Zero-point energy of ¹³⁰Te³²S from local energies

The ³Σ⁻ state of ¹³⁰Te³²S, not rotating and with electron spin ignored, is modelled in cm⁻¹ on the whole line by

H = −1.478 d²/dx² + V, V = 37350y² + 1300y³ + 2400y⁴, y = 1 − e⁻ˣ < 1.

Here x = 1.5(r − 2.245) for a bond length r in Å, and the reduced mass 25.657 u gives the kinetic coefficient K = 1.478. V was fitted to B3LYP/def2-TZVPP energies from 2.05 to 2.53 Å (rms error 0.8 cm⁻¹ about its unrounded minimum) and made to keep a single well outside that range; the rounded numbers define H.

Enclose the lowest eigenvalue E₀, and test the spectroscopic formulas for ¹³⁰Te³²S against it. All claims are about this model, not about experiment.

Bounds, including any figure marked "at least", are rounded outwards (lower ones down, upper ones up). Slacks and percentages come from the printed numbers.

Expanding, V = 37350(x² − 0.9652x³ + 0.5954x⁴ + …). Perturbation theory then gives levels Y₀₀ + ωₑ(v + ½) − ωₑxₑ(v + ½)², with ωₑ = 2√(1.478·37350) = 469.907651, ωₑxₑ = 1.261735 and Dunham's constant Y₀₀ = 0.028792.

A Morse curve D(y − η)² has levels (2v + 1)√(KD)(1 − η) − K(v + ½)². With D = 37173.9 and η = 0, V minus that curve is about 176.1y² + 1300y³ + 2400y⁴, which is at least 0 (lowest at y = 0.000). So

E₀ ≥ √(1.478·37173.9) − 1.478/4 ≥ 234.02.

For A = d/dx + W(y), H = K A†A + U with U = V − KW² + K(1 − y)dW/dy, so E₀ ≥ min U. A linear W repeats the Morse comparison. A term wy² in W would cancel the 1300y³ at w ≈ 2.77, and keeps U bounded below for |w| < √(2400/1.478) = 40.3. Take

W = −0.4826 + 158.99y + 2.77y²,
U ≈ 234.643 + 0.01056y − 14.85y² − 1.829y³ + 2389y⁴.

U has minima 234.6196 at y = −0.056 and 234.6202 at y = 0.056, so E₀ ≥ 234.619. That removes 93% of the Morse bound's slack. It is still 0.048 under the best upper bound below, 234.6670185. In an uncertified grid solution the discarded K⟨A†A⟩ accounts for 2.7×10⁻⁵ cm⁻¹, and the rest is the mean of U above the bound.

From above, take φ = exp(−158.53x − 159e⁻ˣ). Integrating by parts, 318⟨yⁿ⁺¹⟩ = (0.94 − n)⟨yⁿ⟩ + n⟨yⁿ⁻¹⟩, so ⟨y⟩ = 0.002956, ⟨y²⟩ = 0.00314409636, ⟨y³⟩ = 8.1107×10⁻⁶ and ⟨y⁴⟩ = 2.9609×10⁻⁵. The kinetic energy is 1.478·158.53/2, and

E₀ ≤ ⟨H⟩ ≈ 117.153670 + 117.431999 + 0.010544 + 0.071061, at most 234.66728.

The local energy Hφ/φ ≈ 234.676 − 14.1y − 15.32y² + 1300y³ + 2400y⁴ has variance σ² = 0.31852. Also V ≥ 37200(y + 0.0001)² − 1, which puts E₁ above 699.1. Temple's inequality, E₀ ≥ ⟨H⟩ − σ²/(E₁ − ⟨H⟩), then lowers ⟨H⟩ by 0.31852/(699.1 − 234.66728) ≈ 0.000686, to E₀ ≥ 234.66658.

Now multiply φ by a polynomial F(y). Any positive ψ gives Barta's bound E₀ ≥ min Hψ/ψ, which is the factorization with W = −ψ′/ψ; a linear program chooses F for it. Temple's bound uses the F of lowest energy (Ritz's). Each slack is the distance below 234.6670185, relative to the anharmonic shift |E₀ − ωₑ/2| = 0.287.

degree ≤ | Barta | slack | Temple | slack | Ritz (upper) | time
0 | 216.08 | 6480% | 234.66658 | 0.15% | 234.66728 | 200 ms
2 | 234.17 | 173% | 234.66658 | 0.15% | 234.66725 | 400 ms
4 | 234.594 | 25% | 234.6670177 | 0.00028% | 234.6670187 | 500 ms
6 | 234.6647 | 0.81% | 234.6670184 | 3.5×10⁻⁵% | 234.6670185 | 700 ms
8 | 234.666989 | 0.010% | 234.6670184 | 3.5×10⁻⁵% | 234.6670185 | 1.6 s

Barta's certificate for degree ≤ 6 is F = 1 + 0.01282y + 0.004y² − 0.9097y³ − 1.978y⁴ − 1.335y⁵ + 3.3y⁶. Its local energy dips to 234.66495 at y = −0.109, 234.66476 at y = −0.008, 234.66475 at y = 0.086 and 3903 at y = 0.996, while φ has an rms width of 0.056 in y. Sturm's theorem shows that neither F nor (H − 234.6647)(Fφ)/φ has a root with y ≤ 1.

Barta's bound passes Temple's for φ alone at degree 8. For ¹³⁰Te³²S the best enclosure is 234.6670184 ≤ E₀ ≤ 234.6670185 cm⁻¹. Hence ωₑ/2 = 234.954 is too high by at least 0.28, ωₑ/2 − ωₑxₑ/4 = 234.6384 is too low by at least 0.028 and ωₑ/2 − ωₑxₑ/4 + Y₀₀ = 234.667184 is too high by at least 0.00016.

Gaps and ratios use the printed bounds unless stated. Intermediate decimals and uncertified values are each rounded from full precision. The final lower bound is the table's at degree 6, and the worked certificates are lower rungs.